Consistent marginals for the spin-½ Ising bond-alternating chain with a field along z

Each cell n ∈ ℤ has spins aₙ and bₙ of length ½ (ħ = 1), and

H = Σₙ [−aˣₙbˣₙ − 0.5 (bˣₙaˣₙ₊₁ + aᶻₙ + bᶻₙ)].

Bound the ground-state energy per cell, e, by requiring a cluster's density matrix to look translation invariant.

Gaps and percentages come from the printed, rounded numbers, unless stated otherwise.

On the consecutive sites a₁, b₁, a₂, b₂, a₃ (written a₁…a₃), sharing each term equally among its copies gives

K = −(1/2) (aˣ₁bˣ₁ + aˣ₂bˣ₂) − (1/4) (bˣ₁aˣ₂ + bˣ₂aˣ₃ + bᶻ₁ + bᶻ₂) − (1/6) (aᶻ₁ + aᶻ₂ + aᶻ₃),

whose translates add up to H. The sectors of K begin at −0.59304 for even parity of the number of steps down from all spins up and −0.527 for odd. So e ≥ −0.5931 (bounds are verified and rounded outwards). Averaged over translations, the true state has the same reduced density matrix (marginal) on a₁b₁a₂ and a₂b₂a₃, and minimizing ⟨K⟩ under that condition raises the bound to −0.5815. To see what matters, each row below requires one more operator to have the same mean on all its copies in the cluster. Each was picked for its gain and simplicity, from up to 13 tried at that step.

operator | copies' means in the previous optimal density matrix | e ≥ | part of the full gain so far | lost if only this row is dropped (from unrounded values)
bᶻₙaᶻₙ₊₁ | 0.171, 0.204 | −0.5862 | 59% | 8%
aᶻₙ | 0.435, 0.380, 0.438 | −0.5832 | 85% | 11%
aᶻₙbᶻₙ | 0.227, 0.210 | −0.5819 | 97% | 12%
aʸₙbʸₙaᶻₙ₊₁ | −0.043, −0.048 | −0.5817 | 98% | 2%
aˣₙbˣₙ | 0.127, 0.124 | −0.5816 | 99% | 0.9%

The multipliers of these conditions add terms that cancel between translates. Rounded, they give the certificate

K′ = −0.45 aˣ₁bˣ₁ − 0.55 aˣ₂bˣ₂ − 0.25 bˣ₁aˣ₂ − 0.25 bˣ₂aˣ₃ − 0.15 aᶻ₁ − 0.25 aᶻ₂ − 0.1 aᶻ₃ − 0.25 bᶻ₁ − 0.25 bᶻ₂ − 0.15 bᶻ₁aᶻ₂ + 0.15 bᶻ₂aᶻ₃ + 0.2 aᶻ₁bᶻ₁ − 0.2 aᶻ₂bᶻ₂ + 0.1 aʸ₁bʸ₁aᶻ₂ − 0.1 aʸ₂bʸ₂aᶻ₃.

The sectors of K′ begin at −0.582102 for even parity and −0.570 for odd. So e ≥ −0.5822. The last row's −0.5816 uses the multipliers before rounding, and the full −0.5815 uses all the conditions, in separate certificates.

Matrix-product states of bond dimension χ give e ≤ −0.57839 (χ = 2) and −0.57849 (χ = 4 to 32). The best product state found has −0.54167, so the correlation energy is about 0.03682. The table's three lower bounds impose no condition, equal means for the terms of H, and equal marginals. The gap from the third to −0.57849 is given relative to the correlation energy.

best cluster tried of each length | states | no condition | terms of H | marginals | gap | time
a₁b₁a₂ | 8 | −0.603 | −0.597 | −0.597 | 50% | 0.4 s
a₁…b₂ | 16 | −0.595 | −0.5856 | −0.5856 | 19% | 0.02 s
a₁…a₃ | 32 | −0.5931 | −0.5817 | −0.5815 | 8.2% | 0.03 s
a₁…b₃ | 64 | −0.5874 | −0.5804 | −0.5804 | 5.2% | 0.04 s
a₁…a₄ | 128 | −0.590 | −0.57948 | −0.57935 | 2.3% | 0.1 s
a₁…b₄ | 256 | −0.5846 | −0.57915 | −0.57909 | 1.6% | 0.8 s

Hence −0.57909 ≤ e ≤ −0.57849. The lower bound comes from the marginals on a₁…b₄, by a separate certificate that is not printed. On a₁…b₄, operators outside H close 9% of the gap left at −0.57915.

uncertified mean | optimum on 5 spins | on 8 | trial state
aˣₙbˣₙ | 0.125 | 0.122 | 0.120
bˣₙaˣₙ₊₁ | 0.092 | 0.082 | 0.078
aᶻₙ | 0.411 | 0.416 | 0.420
bᶻₙ | 0.409 | 0.416 | 0.420
bᶻₙaᶻₙ₊₁ | 0.185 | 0.188 | 0.190
aᶻₙbᶻₙ | 0.215 | 0.221 | 0.223
aʸₙbʸₙaᶻₙ₊₁ | −0.045 | −0.046 | −0.047

The optimum has entropy 0.22 bits on a₁…a₃ but 0.53 on a₁b₁a₂, a drop that no translation-invariant state can have. On a₁…b₄ the drop is 0.35 bits.

With coefficient g on O = aᶻₙ + bᶻₙ, equal marginals within a₁…a₄ and freshly optimized trial states with χ ≤ 16 give:

g | e ≥ | e ≤ | product state | gap | ⟨O⟩ at the optimum | in the trial state
−0.25 | −0.41910 | −0.41853 | −0.41667 | 31% | 0.380 | 0.365
−0.5 | −0.57935 | −0.57849 | −0.54167 | 2.3% | 0.830 | 0.839
−0.75 | −0.802178 | −0.802092 | −0.750000 | 0.17% | 0.930 | 0.930
−1 | −1.039068 | −1.039051 | −1.000000 | 0.044% | 0.961 | 0.961
−1.5 | −1.526037 | −1.526035 | −1.500000 | 0.0077% | 0.983 | 0.983